Quantum bond vibrations in an acyclic C₁₃H₁₅⁺ skeleton

In a Su–Schrieffer–Heeger model without Coulomb terms, 12 π electrons in all, each of spin ½, move on 13 carbon atoms, bonded along 1–2–3–4–5–6–7–8, 3–12–13, 5–11, 6–9–10. The one-electron matrix h has −t on each of the 12 bonds, and each t is the coordinate of its own untruncated oscillator, with the potential (t − 1)²/κ and the quantum ω. In units of an unstrained bond's hopping, κ = 0.8 and ω = 0.05. Enclose the ground energy E, counted from the free oscillators' zero-point energy.

Bounds are rounded outwards (lower ones down, upper ones up), and both terms of a bond's energy are rounded so as to lower it. The tables' gaps come from the printed numbers.

At t = 1, det(x + h) = x(x − 1)²(x + 1)²(x⁸ − 10x⁶ + 31x⁴ − 30x² + 4). The occupied Hückel levels are −2.201, −1.873, −1.222, −1.000, −1.000, −0.397, which before rounding give −15.385. A Lewis structure that doubles 1–2, 3–4, 5–11, 7–8, 9–10, 12–13, at t = 1.8, gives E ≤ −6·2.8 = −16.8.

At any geometry the electrons' energy is at least −tr|X| − μ, with X = h − μ, and tr|X| ≤ tr(A + XA⁻¹X)/2 for every matrix A > 0. That is quadratic in the t's, so H lies above a set of softened harmonic oscillators. For μ = 0 and a diagonal A, each atom adds −A/2. A bond gains −ct², with c the mean of 1/A on its two atoms, and its ground energy is −c/(1 − κc) + (ω/2)(√(1 − κc) − 1).
A = 2.2, as in McClelland's bound, gives E ≥ −13·1.1 − 12(0.7143 + 0.0051) = −22.9328. Better, take A = 1.7 on the five atoms with one bond, 2.2 on the five atoms with two bonds and 2.6 on the three atoms with three bonds:
four bonds of type 1–2: c = 195/374, 1 − κc = 109/187, energy −0.8945 − 0.006
one bond of type 1–3: c = 215/442, 1 − κc = 135/221, energy −0.7963 − 0.0055
six bonds of type 2–3: c = 60/143, 1 − κc = 95/143, energy −0.6316 − 0.0047
one bond of type 3–3: c = 5/13, 1 − κc = 9/13, energy −0.5556 − 0.0042
So E ≥ −(5·1.7 + 5·2.2 + 3·2.6)/2 − 4·0.9005 − 1·0.8018 − 6·0.6363 − 1·0.5598 = −22.4314.

From above, relaxing the bonds to t = 1 + κp, with p the bond order, moves the levels to −3.17, −2.74, −1.91, −1.75, −1.68, −0.84, at an elastic cost of 4.437. From the unrounded levels, that determinant gives E ≤ −19.742, and mixing in states with one phonon and one electron–hole pair gives E ≤ −19.762 (30 ms). The unrounded levels' HOMO–LUMO gap goes from 0.397 to 0.839. The tables give upper minus lower bound relative to the upper bound's gain over Hückel, here 4.377. The choice A = |X|, with μ at the Fermi level, makes the inequality exact at one geometry. At the relaxed one its diagonal is 1.63, 2.08, 2.24, 1.84, 2.37, 2.06, 2.10, 1.54, 2.10, 1.54, 1.40, 2.08, 1.63. The first two rows are worked above, and each later bound is a separate certificate with a full matrix A.
A | E ≥ | gap
a number | −22.9328 | 72%
by number of bonds | −22.4314 | 61%
|X| with every t ≈ 1.51 | no bound: the oscillators are unstable | undefined
|X| at the relaxed geometry | −19.865 | 2.4%
optimized (70 ms) | −19.861 | 2.3%

At the relaxed geometry the comparison potential touches the true one and is convex, so for classical nuclei that geometry is the global minimum (to 10⁻⁶ in energy). The optimized A leaves frequencies of 0.37, 0.41, 0.45, 0.48, 0.56, 0.58, 0.64, 0.77, 0.77, 0.78, 0.80, 0.82 times ω. Against the determinant it loses 0.119, 2.9% of that in the potential's minimum and 97.1% in zero-point energy, while the phonon admixture gains 0.020. Uncertified:
bonds | Hückel p | relaxed t | mean t in the lower bound
1–2, 12–13 | 0.89 | 1.75 | 1.74
2–3, 3–12 | 0.43 | 1.28 | 1.28
3–4 | 0.73 | 1.66 | 1.64
4–5 | 0.46 | 1.29 | 1.30
5–6 | 0.45 | 1.35 | 1.35
5–11 | 0.73 | 1.64 | 1.63
6–7, 6–9 | 0.51 | 1.38 | 1.38
7–8, 9–10 | 0.83 | 1.68 | 1.68

one change | range of relaxed t | E ≥, relaxed A | E ≥, optimized A | E ≤ | gap
ω = 0.03 | as above | −19.816 | −19.815 | −19.754 | 1.4%
ω = 0.3 | as above | −20.474 | −20.384 | −19.850 | 12%
ω = 0.5 | as above | −20.962 | −20.761 | −19.908 | 19%
ω = 1 | as above | −22.180 | −21.617 | −20.025 | 34%
κ = 0.1 | 1.04 to 1.09 | −15.940 | −15.940 | −15.923 | 3.2%
κ = 0.2 | 1.08 to 1.18 | −16.496 | −16.495 | −16.465 | 2.8%
κ = 0.3 | 1.12 to 1.27 | −17.053 | −17.052 | −17.008 | 2.7%
κ = 1.2 | 1.37 to 2.14 | unstable | −22.140 | −22.002 | 2.1%
κ = 1.5 | 1.43 to 2.44 | unstable | −23.874 | −23.699 | 2.1%